Anderson's cluster bound for the quantum Blume–Capel model on the infinite kagome lattice

Each site is bonded to its four nearest neighbours. For spins 1, H = Σ J SᵢᶻSⱼᶻ + Σ D (Sᵢᶻ)² − Σ h Sᵢˣ. Enclose the ground-state energy per site, e₀, for
  (a) J = −1; D = −1; h = 1
  (b) J = −1; D = 2; h = 4
  (c) J = −1; D = 4; h = 5

Bounds are rounded outwards (lower ones down, upper ones up). Percentages come from the rounded numbers as printed.

(a) The lattice contains a triangle, with bonds 1–2, 1–3, 2–3. Let K be the same model on this cluster, with J = −2; D = −1; h = 1. Its couplings total ΣJ = −6, ΣD = −3, Σh = 3, which is what H has for 3 sites, counting half of each bond at a site. The lattice's symmetries reach every site and every bond, so all copies of K add up to a multiple of H. Hence e₀ is at least K's lowest level divided by that number of sites.

To avoid roots, write each coefficient as ψ times √2 for every site with Sᶻ = 0. No off-diagonal element is positive, so by Perron–Frobenius some ground state is nonnegative and has every symmetry. Up to the site permutations (1 2 3) and (1 2), and flipping all spins, the amplitudes (with their weights) are ψ₁ on ↑↑↑ (2), ψ₂ on ↑↑0 (12), ψ₃ on ↑↑↓ (6), ψ₄ on ↑00 (24), ψ₅ on ↑0↓ (12), ψ₆ on 000 (8). The weight w counts the configurations that share an amplitude, times 2 for each site with Sᶻ = 0. K is symmetric for the squared norm Σ wψ², and ⟨K⟩ = Σ wψ(Kψ)/Σ wψ². On the amplitudes, K acts as
  (Kψ)₁ = −9ψ₁ − 3ψ₂
  (Kψ)₂ = −(1/2)ψ₁ − 4ψ₂ − (1/2)ψ₃ − 2ψ₄
  (Kψ)₃ = −ψ₂ − ψ₃ − 2ψ₅
  (Kψ)₄ = −ψ₂ − ψ₄ − ψ₅ − ψ₆
  (Kψ)₅ = −ψ₃ − 2ψ₄
  (Kψ)₆ = −3ψ₄
For any positive ψ, the lowest level is a weighted average of the entry-by-entry ratios Kψ/ψ, as the overlap of ψ with that nonnegative ground state shows. So the least ratio is a lower bound (Barta). ψ = (58, 6, 1, 1, 1, 1) gives Kψ = (−540, −111/2, −9, −9, −3, −3), so e₀ ≥ (−270/29)/3 = −90/29 ≥ −3.1035.

For an upper bound, give every site the unnormalized amplitudes (9, √2, 0) on ↑, 0, ↓, with ⟨Sᶻ⟩ = 81/83, ⟨(Sᶻ)²⟩ = 81/83 and ⟨Sˣ⟩ = 18/83. With 2 bonds per site, e₀ ≤ −2·(81/83)·(81/83) − 81/83 − 18/83 ≤ −3.0975.

Hence −3.1035 ≤ e₀ ≤ −3.0975, a gap of 0.25% of the trial energy's depth below the spectrum's mean (at −2/3).

(b) The lattice contains a triangle, with bonds 1–2, 1–3, 2–3. Let K be the same model on this cluster, with J = −1; D = 1; h = 2. Its couplings total ΣJ = −3, ΣD = 3, Σh = 6, which is what H has for 3/2 sites.

Now
  (Kψ)₁ = −6ψ₂
  (Kψ)₂ = −ψ₁ + ψ₂ − ψ₃ − 4ψ₄
  (Kψ)₃ = −2ψ₂ + 4ψ₃ − 4ψ₅
  (Kψ)₄ = −2ψ₂ + ψ₄ − 2ψ₅ − 2ψ₆
  (Kψ)₅ = −2ψ₃ − 4ψ₄ + 3ψ₅
  (Kψ)₆ = −6ψ₄
ψ = (50, 40, 21, 40, 26, 50) gives Kψ = (−240, −191, −100, −192, −124, −240), so e₀ ≥ (−24/5)/(3/2) = −16/5 = −3.2.

For an upper bound, give every site the unnormalized amplitudes (3, 4√2, 3) on ↑, 0, ↓, with ⟨Sᶻ⟩ = 0, ⟨(Sᶻ)²⟩ = 9/25 and ⟨Sˣ⟩ = 24/25. With 2 bonds per site, e₀ ≤ 2·(9/25) − 4·(24/25) = −3.12.

Hence −3.2 ≤ e₀ ≤ −3.12, a gap of 1.8% of the trial energy's depth below the spectrum's mean (at 4/3).

(c) The lattice contains a triangle, with bonds 1–2, 1–3, 2–3. Let K be the same model on this cluster, with J = −2; D = 4; h = 5. Its couplings total ΣJ = −6, ΣD = 12, Σh = 15, which is what H has for 3 sites.

Now
  (Kψ)₁ = 6ψ₁ − 15ψ₂
  (Kψ)₂ = −(5/2)ψ₁ + 6ψ₂ − (5/2)ψ₃ − 10ψ₄
  (Kψ)₃ = −5ψ₂ + 14ψ₃ − 10ψ₅
  (Kψ)₄ = −5ψ₂ + 4ψ₄ − 5ψ₅ − 5ψ₆
  (Kψ)₅ = −5ψ₃ − 10ψ₄ + 10ψ₅
  (Kψ)₆ = −15ψ₄
ψ = (49, 53, 28, 67, 40, 98) gives Kψ = (−501, −1089/2, −273, −687, −410, −1005), so e₀ ≥ (−1089/106)/3 = −363/106 ≥ −3.4246.

For an upper bound, give every site the unnormalized amplitudes (2, 3√2, 2) on ↑, 0, ↓, with ⟨Sᶻ⟩ = 0, ⟨(Sᶻ)²⟩ = 4/13 and ⟨Sˣ⟩ = 12/13. With 2 bonds per site, e₀ ≤ 4·(4/13) − 5·(12/13) = −44/13 ≤ −3.3846.

Hence −3.4246 ≤ e₀ ≤ −3.3846, a gap of 0.66% of the trial energy's depth below the spectrum's mean (at 8/3).